How low can the lattice energy of rigid-ion YCl₃ be, over all crystal structures?

Ions are modelled as classical hard spheres with central point charges: Y³⁺ of radius 0.9 Å and Cl⁻ of radius 1.8 Å. Two ions that don't overlap have the energy Z_i Z_j/r, with r in Å, so the unit is e²/(4πε₀ Å), about 14.4 eV. The radii only define a model, which needn't reproduce a real compound. Bound E₀, the infimum of the Ewald energy per formula unit over all periodic arrangements with the composition YCl₃, at any density and with any cell.

Bounds are rounded outwards (lower ones down, upper ones up). Gaps and the bounds on M come from the printed energy bounds.

Onsager spreads each charge over its ion's surface. By Newton's theorem no pair energy changes, and the total with the self-energies Z²/(2R) is a nonnegative field energy. So E₀ ≥ −(9/0.9 + 3/1.8)/2 ≈ −(10 + 1.6667)/2 ≥ −5.84. Shells of like sign may overlap, since that only lowers their repulsion. So the cations' shells can grow by δ if the anions' shrink by δ. The best δ solves 9/(0.9 + δ)² = 3/(1.8 − δ)², and δ = 0.81 gives E₀ ≥ −(9/1.71 + 3/0.99)/2 ≈ −(5.2632 + 3.0303)/2 ≥ −4.147.

The contact distances are Y–Y 1.8, Y–Cl 2.7, Cl–Cl 3.6, and the radius ratio is 0.50. Each structure type (or its antitype) below has its free parameters tuned within a range and is shrunk until ions touch. Only the nearest shells are listed.
type | Cl around Y | touching, to 0.5% | volume (Å³) | E, at most
ReO₃ | 6 at 2.70, 24 at 6.04 | Y–Cl | 157 | −3.316
Y(OH)₃ (c/a = 0.73) | 3 at 2.70, 6 at 3.36 | Y–Cl, Cl–Cl | 119 | −3.067
Na₃As (c/a = 1.6) | 2 at 2.94, 3 at 3.42 | Cl–Cl | 144 | −2.844
Li₃N (c/a = 0.9) | 2 at 2.81, 6 at 3.60 | Cl–Cl | 189 | −2.837
BiF₃ | 8 at 3.60, 6 at 4.16 | Cl–Cl | 144 | −2.660
AuCu₃ | 12 at 3.60, 24 at 6.24 | Cl–Cl | 132 | −2.657
The first is Pm-3m with a = 5.400, Y at (0, 0, 0), Cl at (1/2, 0, 0).
The ReO₃ type lies 0.831 above the better smearing bound. No shells overlap in it, so all of that is field energy.

More generally, replace each pair energy by a smooth h_ij(r) that is no larger beyond contact. If the matrix of Fourier transforms ĥ_ij(k) is positive semidefinite, the sum of h over all pairs and self-pairs is a sum of squares over k, so E₀ ≥ −[h_YY(0) + 3h_ClCl(0)]/2. A semidefinite program takes h_ij as a Gaussian-smoothed pair energy plus a polynomial in r² times a Gaussian, and interval arithmetic verifies it. Its dual is the relaxed optimum, a set of neighbour shells (uncertified, and counted only above 0.02 neighbours) that no crystal need have. Gaps are relative to the best lattice energy found.
method | Cl touching Y | h_YY(0), h_ClCl(0) | lower bound | gap | seconds (per Gaussian width)
ionic radii | – | 10.000, 0.556 | −5.84 | 76% | –
shifted radii | – | 5.263, 1.010 | −4.147 | 25% | –
degree 3 | 7.87 | 3.878, 1.049 | −3.513 | 5.9% | 0.1
degree 7 | 7.32 | 3.897, 0.996 | −3.443 | 3.8% | 0.2
degree 15 | 7.26 | 3.896, 0.993 | −3.438 | 3.7% | 0.5
degree 23 | 7.26 | 3.896, 0.993 | −3.438 | 3.7% | 0.7
So −3.438 ≤ E₀ ≤ −3.316.

nearest shells | relaxed optimum | ReO₃ type
Y around Y | 10.2 at 5.13, 4.56 at 6.30 | 6 at 5.40, 12 at 7.64
Cl around Y | 7.26 at 2.70, 24.2 at 5.21 | 6 at 2.70, 24 at 6.04
Cl around Cl | 12 at 3.60, 13.6 at 5.43 | 8 at 3.82, 6 at 5.40
Without the hard cores between like charges, the bound falls to −3.730, and the optimum has Cl–Cl pairs at 2.65.

Write E = −3M/2.7, so that M is the Madelung constant at the contact distance. The ReO₃ type has M ≥ 2.984, and no arrangement of these ions has M > 3.095.